A one-dimensional mixture of four Bose gases with contact repulsion

Spinless particles fill an infinite line, with ħ = 1, total density 1 and pair potentials λc δ(x − x′). We bound the ground-state energy per particle, E, at λ = 0.05, 0.2, 1 and 2.

Species | Density | Mass | c with A | c with B | c with C | c with D
A (boson) | 0.2 | 1 | 5 | 2 | 4 | 6
B (boson) | 0.6 | 1 | 2 | 5 | 1 | 1
C (boson) | 0.1 | 1 | 4 | 1 | 4 | 4
D (boson) | 0.1 | 1 | 6 | 1 | 4 | 8

Bounds on E and e(γ) are rounded outwards (lower ones down, upper ones up). Gaps come from the printed numbers.

A Lieb–Liniger gas of density n, inverse mass μ and coupling g has the energy density μn³e(γ)/2, with γ = g/(μn). Here e rises from γ at weak coupling to π²/3, and is enclosed from its integral equation, at the unrounded γ. The lowest state of any symmetry is bosonic, so this is a lower bound for any set of species that share μ and g. Split H into such pieces, where the μ's of those that hold a species add to at most its 1/mass, and the g's of those that hold a pair to at most its λc. The pieces' energies add to a lower bound.

λ | Piece | n | μ | g | γ | e(γ) ≥ | Energy
0.05 | ABCD | 1 | 0.24 | 0.05 | 0.208 | 0.1707 | 0.02048
0.05 | ACD | 0.4 | 0.56 | 0.15 | 0.670 | 0.4657 | 0.00835
0.05 | AB | 0.8 | 0.2 | 0.05 | 0.313 | 0.2446 | 0.01252
0.05 | B | 0.6 | 0.56 | 0.15 | 0.446 | 0.3326 | 0.02012
0.05 | D | 0.1 | 0.2 | 0.2 | 10.0 | 2.310 | 0.00023
So E ≥ 0.0617. Unused coupling: AD 0.1.
0.2 | ABCD | 1 | 0.27 | 0.2 | 0.741 | 0.5051 | 0.06819
0.2 | ACD | 0.4 | 0.53 | 0.6 | 2.83 | 1.306 | 0.02215
0.2 | AB | 0.8 | 0.199 | 0.2 | 1.26 | 0.7585 | 0.03864
0.2 | B | 0.6 | 0.531 | 0.6 | 1.88 | 1.009 | 0.05786
0.2 | D | 0.1 | 0.2 | 0.8 | 40.0 | 2.984 | 0.00030
So E ≥ 0.1871. Unused coupling: AD 0.4.
1 | ABCD | 1 | 0.35 | 1 | 2.86 | 1.3138 | 0.22992
1 | ACD | 0.4 | 0.41 | 2.7 | 16.5 | 2.6242 | 0.03443
1 | AB | 0.8 | 0.236 | 1 | 5.30 | 1.8164 | 0.10974
1 | CD | 0.2 | 0.236 | 0.287 | 6.08 | 1.9293 | 0.00182
1 | A | 0.2 | 0.004 | 0.3 | 375 | 3.2550 | 0.00005
1 | B | 0.6 | 0.414 | 3 | 12.1 | 2.4388 | 0.10904
1 | C | 0.1 | 0.004 | 0.013 | 32.5 | 2.9209 | 0.00001
1 | D | 0.1 | 0.004 | 4.013 | 10000 | 3.2884 | 0.00001
So E ≥ 0.485. Unused coupling: AC 0.3, AD 2.3, CD 0.013.
2 | ABCD | 1 | 0.5 | 2 | 4.00 | 1.584 | 0.3960
2 | ACD | 0.4 | 0.23 | 4.7 | 51.1 | 3.047 | 0.0224
2 | AB | 0.8 | 0.27 | 2 | 9.26 | 2.255 | 0.1559
2 | CD | 0.2 | 0.27 | 1.3 | 24.1 | 2.807 | 0.0030
2 | B | 0.6 | 0.23 | 6 | 43.5 | 3.007 | 0.0747
So E ≥ 0.652. Unused coupling: AA 1.3, AC 1.3, AD 5.3, DD 8.

From above, a group of species shares one Lieb–Liniger wavefunction, with μ averaged over its particles and g over its pairs. Groups that overlap are independent, and add the mean field λc n n′ for each two of their species. Separate domains divide the line; n is then the density inside one, and its energy is weighted by its share.

λ | Group | Domain (share) | n | μ | g | γ | e(γ) ≤ | Energy
0.05 | ACD | 1 (1) | 0.4 | 1 | 0.25 | 0.625 | 0.4404 | 0.01409
0.05 | B | 1 (1) | 0.6 | 1 | 0.25 | 0.417 | 0.3137 | 0.03388
Mean field adds 0.01800, so E ≤ 0.0660.
0.2 | ACD | 1 (1) | 0.4 | 1 | 1 | 2.50 | 1.212 | 0.03878
0.2 | B | 1 (1) | 0.6 | 1 | 1 | 1.67 | 0.9284 | 0.10027
Mean field adds 0.07200, so E ≤ 0.2111.
1 | ACD | 1 (1) | 0.4 | 1 | 5 | 12.5 | 2.462 | 0.0788
1 | B | 1 (1) | 0.6 | 1 | 5 | 8.33 | 2.178 | 0.2352
Mean field adds 0.3600, so E ≤ 0.674.
2 | A | 1 (0.22) | 10/11 | 1 | 10 | 11.0 | 2.3771 | 0.19645
2 | B | 2 (0.78) | 10/13 | 1 | 10 | 13.0 | 2.4859 | 0.44128
2 | CD | 2 (0.78) | 10/39 | 1 | 10 | 39.0 | 2.9777 | 0.01958
Mean field adds 0.30769, so E ≤ 0.965.

Method | λ = 0.05 | λ = 0.2 | λ = 1 | λ = 2
E ≥, pieces of one species (0.03 s per λ) | 0.0382 | 0.1097 | 0.249 | 0.299
E ≥, pieces of up to two species (0.1 s) | 0.0565 | 0.1693 | 0.419 | 0.532
E ≥, pieces of up to three species (0.1 s) | 0.0612 | 0.1851 | 0.474 | 0.630
E ≥, pieces of up to four species (0.2 s) | 0.0617 | 0.1871 | 0.485 | 0.652
E ≤, all independent | 0.0683 | 0.2298 | 0.850 | 1.500
E ≤, one group | 0.0696 | 0.2313 | 0.717 | 1.001
E ≤, all apart | 0.1031 | 0.3257 | 0.892 | 1.162
E ≤, best grouping | 0.0660 | 0.2111 | 0.674 | 0.965
best gap/upper bound | 6.5% | 11% | 28% | 32%